A trapped particle with a non-parabolic dispersion

(a) A particle on the line has the energy K + x², with ħ = 1 and K = p⁴ + 2p³ − 4p², where p is its momentum. Enclose its lowest level, written E₀.
(b) As in (a), with K = 2p⁴ + 2p³ − 4p².

Bounds are rounded outwards (lower ones down, upper ones up). Gaps and percentages come from the rounded numbers as printed.

(a) In momentum space the trap acts as the kinetic energy and K as the potential. Renaming p as x gives H = −d²/dx² + V. Here V = x⁴ + 2x³ − 4x².

For real W(x), integrating ‖ψ′ + Wψ‖² by parts gives H = A†A + U, with A = d/dx + W and U = V + W′ − W². As A†A ≥ 0, E₀ ≥ inf U, and a number lies under U if the difference can be written with no negative term.

With W = ax², U = (1 − a²)x⁴ + 2x³ − 4x² + 2ax, and inf U is largest near a = −0.0763. For W = −x²/5,
  W′ = −2x/5 and W² = x⁴/25
  U = 24x⁴/25 + 2x³ − 4x² − 2x/5
  U + 18 = 24x⁴/25 + 2x³ − 4x² − 2x/5 + 18 = (24/25)(x² + 25x/24 − 10/3)² + (163/120)(x + 376/163)² + 86/815 ≥ 0
so E₀ ≥ −18.

With W = bx² + a, U = (1 − b²)x⁴ + 2x³ − (2ab + 4)x² + 2bx − a², and inf U is largest near a = 3.74 and b = −0.723. For W = 56/15 − 11x²/15,
  W′ = −22x/15 and W² = 121x⁴/225 − 1232x²/225 + 3136/225
  U = 104x⁴/225 + 2x³ + 332x²/225 − 22x/15 − 3136/225
  U + 713/50 = (104/225)(x² + 225x/104 − 3/4)² + (1/224)(x + 56/15)² + 631x²/655200 ≥ 0
so E₀ ≥ −713/50 = −14.26.

Upper bound. The mean energy of any trial state is at least E₀. Take ψ = φ = e^(−2(x + 9/4)²), so that ψ′/φ = −4x − 9. Averaging over the normalized φ², x is Gaussian with mean −9/4 and variance 1/8, so ⟨x⟩ = −9/4, ⟨x²⟩ = 83/16, ⟨x³⟩ = −783/64 and ⟨x⁴⟩ = 7545/256. Then
  kinetic = ⟨16x² + 72x + 81⟩ = 83 − 162 + 81 = 2
  potential = ⟨x⁴ + 2x³ − 4x²⟩ = 7545/256 − 783/32 − 83/4 = −4031/256
and E₀ ≤ 2 − 4031/256 = −3519/256 < −13.746.

So −14.260 ≤ E₀ ≤ −13.746, a gap of 14% of the zero-point energy (3.76). Numerically (uncertified) E₀ ≈ −13.7922. On the same scale the lower bounds −18.000 and −14.260 miss it by 112% and 12%, and the upper by 1.2%.

(b) Here V = 2x⁴ + 2x³ − 4x².

With W = ax², U = (2 − a²)x⁴ + 2x³ − 4x² + 2ax, and inf U is largest near a = −0.316. For W = −x²/2,
  W′ = −x and W² = x⁴/4
  U = 7x⁴/4 + 2x³ − 4x² − x
  U + 11/2 = 7x⁴/4 + 2x³ − 4x² − x + 11/2 = (7/4)(x² + 4x/7 − 3/2)² + (19/28)(x + 28/19)² + 27/304 ≥ 0
so E₀ ≥ −11/2 = −5.5.

With W = bx² + a, U = (2 − b²)x⁴ + 2x³ − (2ab + 4)x² + 2bx − a², and inf U is largest near a = 1.49 and b = −0.932. For W = 3/2 − x²,
  W′ = −2x and W² = x⁴ − 3x² + 9/4
  U = x⁴ + 2x³ − x² − 2x − 9/4
  U + 13/4 = x⁴ + 2x³ − x² − 2x + 1 = (x² + x − 1)² ≥ 0
so E₀ ≥ −13/4 = −3.25.

Upper bound. Take ψ = φ = e^(−3(x + 5/4)²/2), so that ψ′/φ = −3x − 15/4. Averaging over the normalized φ², x is Gaussian with mean −5/4 and variance 1/6, so ⟨x⟩ = −5/4, ⟨x²⟩ = 83/48, ⟨x³⟩ = −165/64 and ⟨x⁴⟩ = 3139/768. Then
  kinetic = ⟨9x² + 45x/2 + 225/16⟩ = 249/16 − 225/8 + 225/16 = 3/2
  potential = ⟨2x⁴ + 2x³ − 4x²⟩ = 3139/384 − 165/32 − 83/12 = −499/128
and E₀ ≤ 3/2 − 499/128 = −307/128 < −2.39.

So −3.25 ≤ E₀ ≤ −2.39, a gap of 27% of the zero-point energy (3.14). Numerically (uncertified) E₀ ≈ −2.522. On the same scale the lower bounds −5.50 and −3.25 miss it by 95% and 23%, and the upper by 4.2%.